Ground-state bootstrap of a chain of quartic oscillators

On the whole of ℝ⁴, with ħ = 1, H = ½(p_x² + p_y² + p_z² + p_w²) + V and
  V = 0.5(x² + y² + z² + w²) + (x⁴ + y⁴ + z⁴ + w⁴) + 0.5[(x − y)² + (y − z)² + (z − w)²] + 0.1(x + y + z + w).
Bound the ground energy E₀ on both sides.

Bounds, including derived ones, are rounded outwards (lower ones down, upper ones up). Widths, growth factors and percentages come from the printed numbers, and keep two significant digits.

Expanded, V = x⁴ + y⁴ + z⁴ + w⁴ + x² − xy + 1.5y² − yz + 1.5z² − zw + w² + 0.1x + 0.1y + 0.1z + 0.1w. The ground state is invariant under (x, y, z, w) → (w, z, y, x). The partial derivatives of V are
  V_x = 4x³ + 2x − y + 0.1
  V_y = 4y³ − x + 3y − z + 0.1
  V_z = 4z³ − y + 3z − w + 0.1
  V_w = 4w³ − z + 2w + 0.1
Stationarity, ⟨[H, O]⟩ = 0, gives
  O = xp_x: ⟨p_x²⟩ = 4⟨x⁴⟩ + 2⟨x²⟩ − ⟨xy⟩ + 0.1⟨x⟩
  O = yp_y: ⟨p_y²⟩ = 4⟨y⁴⟩ − ⟨xy⟩ + 3⟨y²⟩ − ⟨yz⟩ + 0.1⟨y⟩
  O = p_x: 4⟨x³⟩ + 2⟨x⟩ − ⟨y⟩ + 0.1 = 0
  O = p_y: 4⟨y³⟩ − ⟨x⟩ + 3⟨y⟩ − ⟨z⟩ + 0.1 = 0
  O = xp_y − yp_x: −4⟨x³y⟩ + 4⟨xy³⟩ − ⟨x²⟩ + ⟨xy⟩ − ⟨xz⟩ + ⟨y²⟩ + 0.1⟨x⟩ − 0.1⟨y⟩ = 0
  O = xp_z − zp_x: −4⟨x³z⟩ + 4⟨xz³⟩ − ⟨xy⟩ + ⟨xz⟩ − ⟨xw⟩ + ⟨yz⟩ + 0.1⟨x⟩ − 0.1⟨z⟩ = 0
So E₀ = ⟨ε⟩, with ε = 3x⁴ + 3y⁴ + 3z⁴ + 3w⁴ + 2x² − 2xy + 3y² − 2yz + 3z² − 2zw + 2w² + 0.15x + 0.15y + 0.15z + 0.15w.

Every state has ⟨O†O⟩ ≥ 0, and the ground state also has ⟨O†[H, O]⟩ ≥ 0, as O cannot lower its energy. For O = ∂_x + W, with a polynomial W, these are ⟨P⟩ ≥ 0 and ⟨N⟩ ≥ 0, where
  P = xV_x + W² − W_x, N = ½V_xx − 2WV_x + 0.5|∇W|², and likewise in the other variables.

From below:
  O = ∂_x + 0.05 + 1.8x − 0.27y − 0.02z − 0.05x² − 0.01y²: P₁ = 4.0025x⁴ + 0.001x²y² + 0.0001y⁴ − 0.18x³ + 0.027x²y + 0.002x²z − 0.036xy² + 0.0054y³ + 0.0004y²z + 5.235x² − 1.972xy − 0.072xz + 0.0719y² + 0.0108yz + 0.0004z² + 0.38x − 0.027y − 0.002z − 1.7975
  O = ∂_y + 0.05 − 0.27x + 2y − 0.26z − 0.02w − 0.01x² − 0.05y² − 0.01z²: P₂ = 0.0001x⁴ + 0.001x²y² + 0.0002x²z² + 4.0025y⁴ + 0.001y²z² + 0.0001z⁴ + 0.0054x³ − 0.04x²y + 0.0052x²z + 0.0004x²w + 0.027xy² + 0.0054xz² − 0.2y³ + 0.026y²z + 0.002y²w − 0.04yz² + 0.0052z³ + 0.0004z²w + 0.0719x² − 2.08xy + 0.1404xz + 0.0108xw + 6.995y² − 2.04yz − 0.08yw + 0.0666z² + 0.0104zw + 0.0004w² − 0.027x + 0.4y − 0.026z − 0.002w − 1.9975
  O = ∂_z + 0.05 − 0.02x − 0.26y + 2z − 0.27w − 0.01y² − 0.05z² − 0.01w²: P₃ = 0.0001y⁴ + 0.001y²z² + 0.0002y²w² + 4.0025z⁴ + 0.001z²w² + 0.0001w⁴ + 0.0004xy² + 0.002xz² + 0.0004xw² + 0.0052y³ − 0.04y²z + 0.0054y²w + 0.026yz² + 0.0052yw² − 0.2z³ + 0.027z²w − 0.04zw² + 0.0054w³ + 0.0004x² + 0.0104xy − 0.08xz + 0.0108xw + 0.0666y² − 2.04yz + 0.1404yw + 6.995z² − 2.08zw + 0.0719w² − 0.002x − 0.026y + 0.4z − 0.027w − 1.9975
  O = ∂_w + 0.05 − 0.02y − 0.27z + 1.8w − 0.01z² − 0.05w²: P₄ = 0.0001z⁴ + 0.001z²w² + 4.0025w⁴ + 0.0004yz² + 0.002yw² + 0.0054z³ − 0.036z²w + 0.027zw² − 0.18w³ + 0.0004y² + 0.0108yz − 0.072yw + 0.0719z² − 1.972zw + 5.235w² − 0.002y − 0.027z + 0.38w − 1.7975
  ε − 0.5P₁ − 0.5P₂ − 0.5P₃ − 0.5P₄ = 0.9987x⁴ − 0.001x²y² − 0.0001x²z² + 0.99865y⁴ − 0.001y²z² − 0.0001y²w² + 0.99865z⁴ − 0.001z²w² + 0.9987w⁴ + 0.0873x³ + 0.0065x²y − 0.0036x²z − 0.0002x²w + 0.0043xy² − 0.0037xz² − 0.0002xw² + 0.0947y³ + 0.0068y²z − 0.0037y²w + 0.0068yz² − 0.0036yw² + 0.0947z³ + 0.0043z²w + 0.0065zw² + 0.0873w³ − 0.65365x² + 0.0208xy + 0.0058xz − 0.0108xw − 0.56695y² + 0.0292yz + 0.0058yw − 0.56695z² + 0.0208zw − 0.65365w² − 0.0255x − 0.0225y − 0.0225z − 0.0255w + 3.795
This is 3.38 plus a sum of squares, whose exact Gram matrix has size 9.
Hence E₀ ≥ 3.38.

From above:
  O = ∂_x + 2.6x + 0.1y: N₅ = −20.8x⁴ − 0.8x³y − 4.4x² + 4.8xy + 0.2y² − 0.52x − 0.02y + 4.385
  O = ∂_y + 0.1x + 2.7y + 0.1z: N₆ = −0.8xy³ − 21.6y⁴ − 0.8y³z + 0.2x² + 4.8xy + 0.4xz − 10.2y² + 4.8yz + 0.2z² − 0.02x − 0.54y − 0.02z + 5.155
  O = ∂_z + 0.1y + 2.7z + 0.1w: N₇ = −0.8yz³ − 21.6z⁴ − 0.8z³w + 0.2y² + 4.8yz + 0.4yw − 10.2z² + 4.8zw + 0.2w² − 0.02y − 0.54z − 0.02w + 5.155
  O = ∂_w + 0.1z + 2.6w: N₈ = −0.8zw³ − 20.8w⁴ + 0.2z² + 4.8zw − 4.4w² − 0.02z − 0.52w + 4.385
  −ε − 0.22N₅ − 0.22N₆ − 0.22N₇ − 0.22N₈ + 0.01V_x + 0.01V_y + 0.01V_z + 0.01V_w = 1.576x⁴ + 0.176x³y + 0.176xy³ + 1.752y⁴ + 0.176y³z + 0.176yz³ + 1.752z⁴ + 0.176z³w + 0.176zw³ + 1.576w⁴ + 0.04x³ + 0.04y³ + 0.04z³ + 0.04w³ − 1.076x² − 0.112xy − 0.088xz − 0.844y² − 0.112yz − 0.088yw − 0.844z² − 0.112zw − 1.076w² − 0.0212x − 0.0124y − 0.0124z − 0.0212w − 4.1936
This is −4.87 plus a sum of squares, whose exact Gram matrix has size 12.
Hence E₀ ≤ 4.87.

Give weight 1 to x, y, z and w and weight 2 to each momentum. Both conditions, for all O up to a total weight, and stationarity, for products of two such O, form a semidefinite program in the moments. Its least and greatest ⟨H⟩ bound E₀, and its duals are checked exactly. The width between the bounds is relative to the zero-point energy, E₀ − min V ≈ 3.91.

constraints | free moments | lower | upper | width | seconds
⟨V⟩ with position moments only | 37 | −0.0197 | none | — | 0.03
weight 2, without ⟨O†[H, O]⟩ ≥ 0 | 33 | 3.42 | none | — | 0.04
weight 2 (19 operators) | 53 | 3.42 | 4.68 | 0.32 | 0.08
weight 3 (55 operators) | 205 | 3.8878 | 3.9233 | 0.0091 | 3

Trial states give E₀ ≤ 3.924 (Hartree product) and E₀ ≤ 3.8902 (15 oscillator states a variable). The bootstrap's upper bound passes the first at weight 3.

With constraints left out at weight 3, each bound's distance from the opposite end of the best interval, [3.8878, 3.8902], grows by the factor in brackets:

restriction | lower | upper
no O above weight 2 mixes variables | 3.8870 (×1.3) | 3.927 (×1.1)
no O above weight 2 mixes three variables | 3.8878 (×1.0) | 3.924 (×1.0)
⟨O†O⟩ only without momenta | 2.09 (×750) | 4.60 (×20)
no O of weight 3 acts on x or w | 3.63 (×110) | 4.33 (×12)
no O of weight 3 acts on y or z | 3.67 (×92) | 4.26 (×10)

The same constraints bound other means. The further columns are uncertified.

mean of | certified at weight 3 | a loose optimum at weight 2, without ⟨O†[H, O]⟩ ≥ 0 | Hartree product state
x | [−0.0327, −0.0243] | −0.023 | −0.028
y | [−0.0326, −0.0257] | −0.024 | −0.029
x² | [0.2327, 0.2387] | 0.29 | 0.23
y² | [0.2176, 0.2219] | 0.26 | 0.22
xy | [0.0219, 0.0259] | 0.041 | 0.00083
yw | [0.0022, 0.0062] | 0.0088 | 0.00083
x⁴ | [0.1565, 0.1626] | 0.085 | 0.15
p_x² | [1.076, 1.092] | 0.88 | 1.08

O = x + 0.44y − 0.44z − w + 0.02x² + 0.01xy − 0.01zw − 0.02w² has zero mean, ⟨O[H, O]⟩ ≤ 1.1914 and ⟨O²⟩ ≥ 0.5706, so E₁ − E₀ ≤ 2.088 (diagonalization gives 1.872). The variance of x is at least 0.231, so the dipole sum rule makes its polarizability at least 4 × 0.231² ≥ 0.213. A Gaussian with variances 0.23, 0.21, 0.21 and 0.23, centred at (−0.03, −0.03, −0.03, −0.03), gives E₀ ≤ 3.9440, above the best upper bound by 1.4% of the zero-point energy.